Mean inverse distances in the exact ground state of masses 3/2, 1 and ∞ and charges −3/2, −1 and 10

In the 3D continuum (ħ = 1), three particles with masses 3/2, 1 and ∞ and charges −3/2, −1 and 10 have
H = p₁²/3 + p₂²/2 + 3/(2r₁₂) − 15/r₁₃ − 10/r₂₃.
E is the bottom of the spectrum, with particle 3 fixed. Bound ⟨1/r₁₂⟩ and ⟨1/r₂₃⟩ in the ground state.

Final and intermediate bounds are rounded outwards (lower ones down, upper ones up), with their coefficients rounded in the safe direction and ⟨r₁₂⟩ up. Percentages come from the printed numbers.

1. A trial state. Any state's mean energy bounds E from above. Put r₁₂ = x + y, r₁₃ = x + z, r₂₃ = y + z, with volume r₁₂r₁₃r₂₃ dx dy dz. For the weight exp(−αx − βy − γz), let Π = αβγ. In units of 1/Π³, the overlap (the integral of 1) is 2(α + β + γ)(αβ + αγ + βγ) − 4Π, and the integral of 1/r₁₂ is 2α²β² + (α + β + γ)Π. By parts, ψ = e^(−F) has ⟨p²⟩ = ⟨∇²F⟩/2. Take ψ = exp(−5r₁₃/2 − r₂₃).
ψ² has (α, β, γ) = (5, 2, 7), Π = 70 and overlap 2·14·59 − 4·70 = 1372. 1/r₁₂ gives 2·10² + 980 = 1180, 1/r₁₃ gives 2·35² + 980 = 3430 and 1/r₂₃ gives 2·14² + 980 = 1372.
Then p₁² gives (5/2)·3430 = 8575 and p₂² gives 1372. The kinetic energy is (1/3)·8575 + (1/2)·1372 = 10633/3 and the net attraction is −(3/2)·1180 + 15·3430 + 10·1372 = 63400.
Multiplying the exponents by λ gives ⟨H⟩ ≤ 2.58334λ² − 46.2099λ. At λ ≈ 8.944, E ≤ −46.2099²/(4·2.58334) ≤ −206.64. That's below the threshold −675/4, so a ground state exists.

2. Bazley's bound. Without 3/(2r₁₂) the ground state is exp(−45r₁₃/2 − 10r₂₃), at −675/4 − 50 = −875/4, and the next level is 75/2 higher. The bare ground state has ⟨r₁₂⟩ = 3/45 + 3/20 − (3·(45/2)² + 7·(45/2)·10 + 3·10²)/(2·(65/2)³) ≤ 0.1673, so by Cauchy–Schwarz 3/(2r₁₂) is at least (3/2)/0.1673 times its projector. That lifts this one state and leaves the next level where it is.
E ≥ −875/4 + min((3/2)/0.1673, 75/2) ≥ −209.79.

3. Varying the repulsion. The ground state is a trial state for H + s/r₁₂, so a lower bound L on that gives s⟨1/r₁₂⟩ ≥ L + 206.64.
s = −1.5: L = −875/4 = −218.75, so ⟨1/r₁₂⟩ ≤ 8.08.
s = −0.75: L = −875/4 + min((3/4)/0.1673, 75/2) ≥ −214.27, so ⟨1/r₁₂⟩ ≤ 10.2.
s = 2.4: L = −875/4 + min(3.9/0.1673, 75/2) ≥ −195.44, so ⟨1/r₁₂⟩ ≥ 4.66.
s = 4.7: L = −875/4 + min(6.2/0.1673, 75/2) ≥ −181.70, so ⟨1/r₁₂⟩ ≥ 5.30.
s = 7.8: L = −875/4 + min(9.3/0.1673, 75/2) = −181.25, so ⟨1/r₁₂⟩ ≥ 3.25.

4. Varying particle 2's attraction. The same works for H + s/r₂₃. For 1s exponents a and b, ⟨r₁₂⟩ = 3/(2a) + 3/(2b) − (3a² + 7ab + 3b²)/(2(a + b)³).
s = −5: the exponent becomes 15 and ⟨r₁₂⟩ ≤ 0.1235; L = −675/4 − 15²/2 + min((3/2)/0.1235, 84.375) ≥ −269.11, so ⟨1/r₂₃⟩ ≤ 12.5.
s = −3: the exponent becomes 13 and ⟨r₁₂⟩ ≤ 0.1366; L = −675/4 − 13²/2 + min((3/2)/0.1366, 63.375) ≥ −242.27, so ⟨1/r₂₃⟩ ≤ 11.9.
s = 3: the exponent becomes 7 and ⟨r₁₂⟩ ≤ 0.2271; L = −675/4 − 7²/2 + min((3/2)/0.2271, 18.375) ≥ −186.65, so ⟨1/r₂₃⟩ ≥ 6.66.
s = 5: the exponent becomes 5 and ⟨r₁₂⟩ ≤ 0.3095; L = −675/4 − 5²/2 + min((3/2)/0.3095, 9.375) ≥ −176.41, so ⟨1/r₂₃⟩ ≥ 6.04.

5. The virial theorem. The kinetic energy is T = −E ≥ 206.64, and dilating the bare bound −875/4 limits the attraction to 2√((875/4)T). The repulsion is the attraction less 2T, and that limit falls for T > 875/16, so ⟨1/r₁₂⟩ ≤ 2(√((875/4)·206.64) − 206.64)/(3/2) ≤ 7.96.

Result: 5.30 ≤ ⟨1/r₁₂⟩ ≤ 7.96 and 6.66 ≤ ⟨1/r₂₃⟩ ≤ 11.9. The trial state has 7.69 and 8.94, and the widths are 34.6% and 58.6% of those, against 1.5% for the energy. A large basis gives 7.61 and 9.00 (uncertified).

Second case. Three particles with masses 3/2, 1 and ∞ and charges −2, −1 and 10 have
H = p₁²/3 + p₂²/2 + 2/r₁₂ − 20/r₁₃ − 10/r₂₃.

1. A trial state. Take ψ = exp(−7r₁₃/2 − r₂₃).
ψ² has (α, β, γ) = (7, 2, 9), Π = 126 and overlap 2·18·95 − 4·126 = 2916. 1/r₁₂ gives 2·14² + 2268 = 2660, 1/r₁₃ gives 2·63² + 2268 = 10206 and 1/r₂₃ gives 2·18² + 2268 = 2916.
Then p₁² gives (7/2)·10206 = 35721 and p₂² gives 2916. The kinetic energy is (1/3)·35721 + (1/2)·2916 = 13365 and the net attraction is −2·2660 + 20·10206 + 10·2916 = 227960.
Multiplying the exponents by λ gives ⟨H⟩ ≤ 4.58334λ² − 78.1755λ. At λ ≈ 8.528, E ≤ −78.1755²/(4·4.58334) ≤ −333.34. That's below the threshold −300, so a ground state exists.

2. Bazley's bound. Without 2/r₁₂ the ground state is exp(−30r₁₃ − 10r₂₃), at −300 − 50 = −350, and the next level is 75/2 higher. The bare ground state has ⟨r₁₂⟩ = 3/60 + 3/20 − (3·30² + 7·30·10 + 3·10²)/(2·40³) = 41/256, so by Cauchy–Schwarz 2/r₁₂ is at least 2/(41/256) times its projector.
E ≥ −350 + min(2/(41/256), 75/2) = −13838/41 ≥ −337.52.

3. Varying the repulsion. The ground state is a trial state for H + s/r₁₂, so a lower bound L on that gives s⟨1/r₁₂⟩ ≥ L + 333.34.
s = −2: L = −350, so ⟨1/r₁₂⟩ ≤ 8.33.
s = −1: L = −350 + min(1/0.1602, 75/2) ≥ −343.76, so ⟨1/r₁₂⟩ ≤ 10.5.
s = 2: L = −350 + min(4/0.1602, 75/2) ≥ −325.04, so ⟨1/r₁₂⟩ ≥ 4.15.
s = 4: L = −350 + min(6.0/0.1602, 75/2) ≥ −312.55, so ⟨1/r₁₂⟩ ≥ 5.19.
s = 7: L = −350 + min(9/0.1602, 75/2) = −312.5, so ⟨1/r₁₂⟩ ≥ 2.97.

4. Varying particle 2's attraction. The same works for H + s/r₂₃.
s = −6: the exponent becomes 16 and ⟨r₁₂⟩ ≤ 0.1087; L = −300 − 16²/2 + min(2/0.1087, 96) ≥ −409.61, so ⟨1/r₂₃⟩ ≤ 12.8.
s = −3: the exponent becomes 13 and ⟨r₁₂⟩ ≤ 0.1281; L = −300 − 13²/2 + min(2/0.1281, 63.375) ≥ −368.89, so ⟨1/r₂₃⟩ ≤ 11.9.
s = 3: the exponent becomes 7 and ⟨r₁₂⟩ ≤ 0.2217; L = −300 − 7²/2 + min(2/0.2217, 18.375) ≥ −315.48, so ⟨1/r₂₃⟩ ≥ 5.95.
s = 6: the exponent becomes 4 and ⟨r₁₂⟩ ≤ 0.3794; L = −300 − 4²/2 + min(2/0.3794, 6) ≥ −302.73, so ⟨1/r₂₃⟩ ≥ 5.10.

5. The virial theorem. The kinetic energy is T = −E ≥ 333.34, and dilating the bare bound −350 limits the attraction to 2√(350T). The repulsion is the attraction less 2T, and that limit falls for T > 175/2, so ⟨1/r₁₂⟩ ≤ 2(√(350·333.34) − 333.34)/2 ≤ 8.23.

Result: 5.19 ≤ ⟨1/r₁₂⟩ ≤ 8.23 and 5.95 ≤ ⟨1/r₂₃⟩ ≤ 11.9. The trial state has 7.78 and 8.53, and the widths are 39.1% and 69.8% of those, against 1.3% for the energy. A large basis gives 7.61 and 8.44 (uncertified).